An expectation value from energy bounds for a sextic single well

(a) A particle on the line has H = −d²/dx² + V with V = 9x⁶ − 4x³ − x²/4 − x/4 (ħ²/2m = 1). E₀ is its lowest energy. Enclose ⟨x²⟩₀, the average in the eigenstate of energy E₀.
(b) As in (a), with V = 9x⁶ − 4x³ − x²/4 − 4x.
(c) As in (a), with V = 9x⁶ − 4x³ − x²/4 − 9x.

Bounds are rounded outwards (lower ones down, upper ones up). Gaps and percentages come from the rounded numbers as printed.

(a) If H + λO ≥ e, then E₀ + λ⟨O⟩₀ ≥ e. With an upper bound on E₀, each sign of λ bounds ⟨O⟩₀ from one side. Here O = x². Take ψ = φ = e^(−3(x − 1/6)²/2), so that ψ′/φ = 1/2 − 3x. Averaging over the normalized φ², x is Gaussian with mean 1/6 and variance 1/6, so ⟨x⟩ = 1/6, ⟨x²⟩ = 7/36, ⟨x³⟩ = 19/216 and ⟨x⁶⟩ = 4951/46656. Then
  kinetic = ⟨9x² − 3x + 1/4⟩ = 7/4 − 1/2 + 1/4 = 3/2
  potential = ⟨9x⁶ − 4x³ − x²/4 − x/4⟩ = 4951/5184 − 19/54 − 7/144 − 1/24 = 2659/5184
and E₀ ≤ 3/2 + 2659/5184 = 10435/5184 < 2.02. That decimal is used below.

For real W(x), integrating ‖ψ′ + Wψ‖² by parts gives H = A†A + U, with A = d/dx + W and U = V + W′ − W². As A†A ≥ 0, H ≥ inf U, and a number lies under U if the difference can be written with no negative term.

With λ = 8, V becomes 9x⁶ − 4x³ + 31x²/4 − x/4. For W = 11x/4 − 3/16,
  W′ = 11/4 and W² = 121x²/16 − 33x/32 + 9/256
  U = 9x⁶ − 4x³ + 3x²/16 + 25x/32 + 695/256
  U − 5287/2048 = 9x⁶ − 4x³ + 3x²/16 + 25x/32 + 273/2048 = (x + 1/4)²[(x − 1/2)²[9(x + 1/4)² + 23/40] + (14/5)(x − 13/16)²] + 59x²/256 ≥ 0
so H + 8O ≥ 5287/2048 > 2.581. Hence ⟨O⟩₀ ≥ (5287/2048 − 2.02)/8 > 0.070.

With λ = −8, V becomes 9x⁶ − 4x³ − 33x²/4 − x/4. For W = 74x³/25 − 29/50,
  W′ = 222x²/25 and W² = 5476x⁶/625 − 2146x³/625 + 841/2500
  U = 149x⁶/625 − 354x³/625 + 63x²/100 − x/4 − 841/2500
  U + 371/1000 = (x − 1/2)²[(149/625)(x² + x/2 − 1/2)² + (447/1250)(x − 205/447)² + 1781/558750] + (1/10000)(x − 1)² ≥ 0
so H − 8O ≥ −371/1000 = −0.371. Hence ⟨O⟩₀ ≤ (−371/1000 − 2.02)/(−8) = 2391/8000 < 0.299.

So 0.070 ≤ ⟨x²⟩₀ ≤ 0.299, a gap of 93% of the observable's standard deviation (0.245). Numerically (uncertified) ⟨x²⟩₀ ≈ 0.1986. On the same scale the lower bound misses it by 52%, and the upper by 41%.

(b) Take ψ = φ = e^(−2(x − 1/4)²), so that ψ′/φ = 1 − 4x. Averaging over the normalized φ², x is Gaussian with mean 1/4 and variance 1/8, so ⟨x⟩ = 1/4, ⟨x²⟩ = 3/16, ⟨x³⟩ = 7/64 and ⟨x⁶⟩ = 331/4096. Then
  kinetic = ⟨16x² − 8x + 1⟩ = 3 − 2 + 1 = 2
  potential = ⟨9x⁶ − 4x³ − x²/4 − 4x⟩ = 2979/4096 − 7/16 − 3/64 − 1 = −3101/4096
and E₀ ≤ 2 − 3101/4096 = 5091/4096 < 1.25. That decimal is used below.

With λ = 11, V becomes 9x⁶ − 4x³ + 43x²/4 − 4x. For W = x³ + 16x/5 − 3/5,
  W′ = 3x² + 16/5 and W² = x⁶ + 32x⁴/5 − 6x³/5 + 256x²/25 − 96x/25 + 9/25
  U = 8x⁶ − 32x⁴/5 − 14x³/5 + 351x²/100 − 4x/25 + 71/25
  U − 14/5 = 8x²(x² − 1/2)² + (8/5)x²(x − 7/8)² + 7x²/200 + (1/4)(x − 8/25)² + 9/625 ≥ 0
so H + 11O ≥ 14/5 = 2.8. Hence ⟨O⟩₀ ≥ (14/5 − 1.25)/11 = 31/220 > 0.140.

With λ = −5, V becomes 9x⁶ − 4x³ − 21x²/4 − 4x. For W = 27x³/10 + 7x/10 − 11/10,
  W′ = 81x²/10 + 7/10 and W² = 729x⁶/100 + 189x⁴/50 − 297x³/50 + 49x²/100 − 77x/50 + 121/100
  U = 171x⁶/100 − 189x⁴/50 + 97x³/50 + 59x²/25 − 123x/50 − 51/100
  U + 929/810 = (x − 2/3)²[(171/100)(x² + 2x/3 − 3/4)² + (61/200)(x + 191/183)² + 8273/97600] + (13/60)(x − 1/3)² ≥ 0
so H − 5O ≥ −929/810 > −1.147. Hence ⟨O⟩₀ ≤ (−929/810 − 1.25)/(−5) = 3883/8100 < 0.480.

So 0.140 ≤ ⟨x²⟩₀ ≤ 0.480, a gap of 113% of the observable's standard deviation (0.300). Numerically (uncertified) ⟨x²⟩₀ ≈ 0.2774. On the same scale the lower bound misses it by 46%, and the upper by 68%.

(c) Take ψ = φ = e^(−3(x − 1/2)²), so that ψ′/φ = 3 − 6x. Averaging over the normalized φ², x is Gaussian with mean 1/2 and variance 1/12, so ⟨x⟩ = 1/2, ⟨x²⟩ = 1/3, ⟨x³⟩ = 1/4 and ⟨x⁶⟩ = 13/72. Then
  kinetic = ⟨36x² − 36x + 9⟩ = 12 − 18 + 9 = 3
  potential = ⟨9x⁶ − 4x³ − x²/4 − 9x⟩ = 13/8 − 1 − 1/12 − 9/2 = −95/24
and E₀ ≤ 3 − 95/24 = −23/24 < −0.958.

With λ = 13, V becomes 9x⁶ − 4x³ + 51x²/4 − 9x. For W = 5x³/4 + 18x/5 − 5/4,
  W′ = 15x²/4 + 18/5 and W² = 25x⁶/16 + 9x⁴ − 25x³/8 + 324x²/25 − 9x + 25/16
  U = 119x⁶/16 − 9x⁴ − 7x³/8 + 177x²/50 + 163/80
  U − 163/80 = 119x⁶/16 − 9x⁴ − 7x³/8 + 177x²/50 = (119/16)x²(x² − 13/20)² + (107/160)x²(x − 70/107)² + 15263x²/136960 ≥ 0
so H + 13O ≥ 163/80 > 2.037. Hence ⟨O⟩₀ ≥ (163/80 + 23/24)/13 = 719/3120 > 0.230.

With λ = −6, V becomes 9x⁶ − 4x³ − 25x²/4 − 9x. For W = 2x³ + 17x²/10 − 9/5,
  W′ = 6x² + 17x/5 and W² = 4x⁶ + 34x⁵/5 + 289x⁴/100 − 36x³/5 − 153x²/25 + 81/25
  U = 5x⁶ − 34x⁵/5 − 289x⁴/100 + 16x³/5 + 587x²/100 − 28x/5 − 81/25
  U + 9/2 = (x − 1)²[5(x² + 8x/25 − 3/8)² + (437/250)(x − 445/874)² + 28827/699200] + (81/400)(x − 5/9)² ≥ 0
so H − 6O ≥ −9/2 = −4.5. Hence ⟨O⟩₀ ≤ (−9/2 + 23/24)/(−6) = 85/144 < 0.591.

So 0.230 ≤ ⟨x²⟩₀ ≤ 0.591, a gap of 103% of the observable's standard deviation (0.349). Numerically (uncertified) ⟨x²⟩₀ ≈ 0.4005. On the same scale the lower bound misses it by 49%, and the upper by 55%.